The Hartree–Fock weight in pyridine-2-thione, from energy moments

Pyridine-2-thione, C₅H₅NS, is the planar ring NH–C(S)–CH–CH–CH–CH, numbered 1 to 6 in that order, with S7 on C2. The ring atoms lie on a circle in the yz plane, with z pointing from its centre to N1 and numbers increasing from +z towards +y, and outside bonds are radial. It has N1–C2 = 1.38, C2–C3 = 1.44, C3–C4 = 1.37, C4–C5 = 1.43, C5–C6 = 1.37, C6–N1 = 1.36, C2–S7 = 1.68, N–H = 1.01 and C–H = 1.09 Å. Ĥ is the Coulomb Hamiltonian of 8 π electrons (50 more are frozen) in 7 orbitals: π₁² π₂² π₃² π₄² of Hartree–Fock (RHF) in cc-pVDZ, and the 3 virtual π combinations closest to the STO-3G space. Its rounded integrals define a finite-basis problem, not the continuum one. Energies are in mEh, with totals counted from E(RHF) = −644.241 Eh. The Fock levels are π₁ −603 (49% on N1), π₂ −434 (36% on C4), π₃ −408 (24% on C2), π₄ −279 (57% on S7), π₅ 156 (32% on C4), π₆ 214 and π₇ 401 (24% on C4). Percentages are uncertified weights of orbitals on atoms and, below, of vectors in excitations i → a of the RHF determinant (only the largest are listed).

ψ is the lowest of 490 ¹A′ states (in Cs), with energy E₀. Bound w = |⟨Φ|ψ⟩|², for the RHF determinant Φ, from its Lanczos coefficients a_k (diagonal) and b_k, which encode its energy moments, and a sharp floor under the second level. Bounds are rounded outwards. Widths are taken from the printed bounds; other table entries, intermediate steps and diagnostics use unrounded values.

As exceptions, (V/D)², the share of the variance and the share of the slack come from the printed numbers.

The second ¹A′ level (75% π₄ → π₅), rounded down, is β = 153. A verified Cholesky factorization of Ĥ − β plus a rank-one term proves that only ψ lies below it (this step needs the whole matrix, and is not timed below). So w is Φ's whole weight below 153. These are the heaviest excitations in ψ, each with the norm V and mean energy D of its part of ĤΦ, and the first-order weight (V/D)² (all uncertified):
excitation | coupling V | energy D | (V/D)² | weight in ψ
π₂² → π₅² | 64 | 743 | 0.0074 | 0.0065
π₃² → π₆² | 60 | 802 | 0.0056 | 0.0061
π₃ π₄ → π₅ π₆ | 39 | 776 | 0.0025 | 0.0051
π₂ π₃ → π₅ π₆ | 59 | 820 | 0.0052 | 0.0051
π₄² → π₅² | 40 | 598 | 0.0045 | 0.0039

Their V² make up 29% of the variance, b₁² = 223.61². With a₁ = 0, Cantelli's inequality gives w ≥ 153²/(153² + 223.61²) ≈ 0.318. Next, a₂ = 873.80, so the Ritz values are 436.9 ∓ √(436.9² + 223.61²) = −53.90 and 927.70. As E₀ is below the first, averaging (Ĥ − 927.70)² in Φ gives w ≤ (223.61² + 927.70²)/981.60² ≈ 0.946 (Gauss). For the other side, the pivots of the Lanczos matrix minus β start from d₁ = −153, with d₂ = 873.80 − 153 + 223.61²/153 = 1047.6. Closing the chain with a* = β + b₂²/d₂ = 153 + 376.10²/1047.6 = 288.0 makes β an eigenvalue, with the levels −86, 153 and 1094.8 (Gauss–Radau) and the lowest eigenvector (1, −0.3845, 0.3866). No spectrum with these moments has less weight below β (Chebyshev–Markov–Stieltjes), so w ≥ 1/(1 + 0.3845² + 0.3866²) ≈ 0.770.

Repeating this for 10 steps (0.8 ms to find a_k and b_k), the lowest levels also enclose E₀ (Lehmann, Ritz). The last column uses the uncertified w = 0.91851:
k | a_k | b_k | d_k | a* | E₀ ≥ | E₀ ≤ | w ≥ | w ≤ | width/(1 − w)
1 | 0 | 224 | −153 | −174 | −326.8 | 0 | 0.318 | 1 | 8.4
2 | 874 | 376 | 1048 | 288 | −86.0 | −53.8 | 0.770 | 0.946 | 2.2
3 | 1372 | 611 | 1084 | 498 | −66.1 | −59.8 | 0.883 | 0.929 | 0.56
4 | 1608 | 805 | 1110 | 737 | −62.9 | −61.1 | 0.907 | 0.924 | 0.21
5 | 1806 | 821 | 1069 | 783 | −62.10 | −61.54 | 0.9150 | 0.9209 | 0.072
6 | 1809 | 897 | 1025 | 937 | −61.89 | −61.68 | 0.9172 | 0.9198 | 0.032
7 | 1913 | 938 | 976 | 1054 | −61.825 | −61.747 | 0.9180 | 0.9192 | 0.015
8 | 2103 | 1061 | 1049 | 1227 | −61.805 | −61.772 | 0.91833 | 0.91886 | 0.0065
9 | 2062 | 892 | 835 | 1106 | −61.798 | −61.785 | 0.91844 | 0.91868 | 0.0029
10 | 1871 | 852 | 765 | 1102 | −61.7953 | −61.7906 | 0.918489 | 0.918584 | 0.0012

At k = 3, 77% of the slack is in the lower bound, whose spectrum puts 0.061 at 153. The true second level has 0.0029, and the heaviest excited levels have 0.0045 at 306 (35% π₂ → π₅), 0.0055 at 534 (11% π₂ π₃ → π₅²) and 0.0044 at 750 (7.0% π₃² → π₅²), uncertified. Lowering β to 46 or −19 would leave w ≥ 0.792 or 0.453. Knowing E₀ = −61.79 would give Eckart's w ≥ 153/214.79 ≈ 0.712, and Gordon's w ≤ 1/(1 + (61.79/223.61)²) ≈ 0.930, and then [0.896, 0.922] at k = 2, [0.9140, 0.9198] at k = 3 and [0.9172, 0.9191] at k = 4.